The transverse-field Ising model on a 10-site fragment of the body-centred cubic lattice, at Γ = 4

With Pauli matrices on 10 sites, H = C − Γ Σ Xᵢ and C = Σ J ZᵢZⱼ over 16 bonds:
J = 1 on 1–3, 1–4, 2–3, 2–4, 3–5, 3–6, 3–7, 3–8, 4–7, 4–8, 5–9, 6–9, 7–9, 7–10, 8–9, 8–10
Bound the lowest energy E₀.

Bounds are rounded outwards (lower ones down, upper ones up), and the values g(b) are rounded down before they are summed. Errors come from the printed bounds.

C is least, −16, in 2 configurations, such as {1,2,5,6,7,8} down. So −16 − 10×4 = −56 ≤ E₀ ≤ −40, the energy with every X = 1. Give each site half of its bonds' energy, of size at most ½Σ|J|. Xᵢ anticommutes with that, so E₀ ≥ −5×√(4² + 1²) − 4×√(4² + 2²) − √(4² + 3²) ≥ −43.505.

No off-diagonal element is positive, so E₀ ≥ min Hψ/ψ over configurations, for any ψ > 0 (Barta). Take ψ = r^(C/2) with r = 0.887. If flipping site i raises C by 2bᵢ, then Hψ/ψ = Σ g(bᵢ) with g(b) = −b/2 − 4×0.887ᵇ, which is at least −4.949 at b = 6, −4.477 at 4, −4.148 at 2, −4 at 0, −4.085 at −2, −4.462 at −4, −5.214 at −6. The worst configuration at each value of C:
C | configurations | down spins of the worst | Hψ/ψ
−16 | 2 | {1,2,5,6,7,8} | g(6) + 4g(4) + 5g(2) ≥ −43.597
−12 | 10 | {3,4,9} | g(6) + 2g(4) + 6g(2) + g(−2) ≥ −42.876
−8 | 44 | {1,2,4…8} | g(6) + g(4) + 5g(2) + 2g(0) + g(−4) ≥ −42.628
−4 | 214 | {1,2,3,5,6,7,8} | 2g(4) + 3g(2) + 4g(0) + g(−6) ≥ −42.612
0 | 484 | {4,9} | 2g(4) + 6g(0) + g(−2) + g(−6) ≥ −42.253
4 | 214 | {1…8} | g(4) + g(2) + 4g(0) + 2g(−2) + g(−4) + g(−6) ≥ −42.471
8 | 44 | {4} | g(4) + 2g(0) + 5g(−2) + g(−4) + g(−6) ≥ −42.578
12 | 10 | {1…9} | g(2) + 6g(−2) + 2g(−4) + g(−6) ≥ −42.796
16 | 2 | {} | 5g(−2) + 4g(−4) + g(−6) ≥ −43.487
So Barta's bound is E₀ ≥ −43.597.

The eigenvector certifies −41.11068 ≤ E₀ ≤ −41.11067. It has mean X ≈ 0.97, and weight ≈ 0.019 on the 2 minima of C. Optimized Barta and Rayleigh bounds, with sizes counted after symmetry, and errors from that upper end relative to the 1.11067 that it gains below −40:
  log ψ ∝ C (1 parameter): −43.557 (220%) and −41.078 (2.9%)
  a weight per bond (5 parameters): −43.386 (205%) and −41.078 (2.9%)
  + ZᵢZⱼ at distance 2 (13 parameters): −41.370 (23%) and −41.1094 (0.11%)
  + all ZᵢZⱼ (15 parameters): −41.233 (11%) and −41.11038 (0.026%)
  + any function of each bᵢ (23 parameters): −41.155 (4.0%) and −41.11060 (<0.01%)
Minimizing ⟨H⟩ subject only to ⟨O†O⟩ ≥ 0 needs no enumeration. It gives −41.150 (3.5%; 50 moments) with O spanned by 1 and single Paulis, −41.150 (3.5%; 88 moments) with bond ZZ too and −41.11130 (0.057%; 389 moments, 0.3 s) with all bond strings.

The two simple lower bounds at other fields, each retuned:
Γ | anticommutation ≥ | r | Barta ≥ | E₀ ≤
0.25 | −16.23 | 0.531 | −16.44 | −16.11
1 | −19.18 | 0.7 | −19.53 | −17.80
3 | −34.48 | 0.8554 | −34.58 | −31.62
10 | −101.49 | 0.9516 | −101.51 | −100.40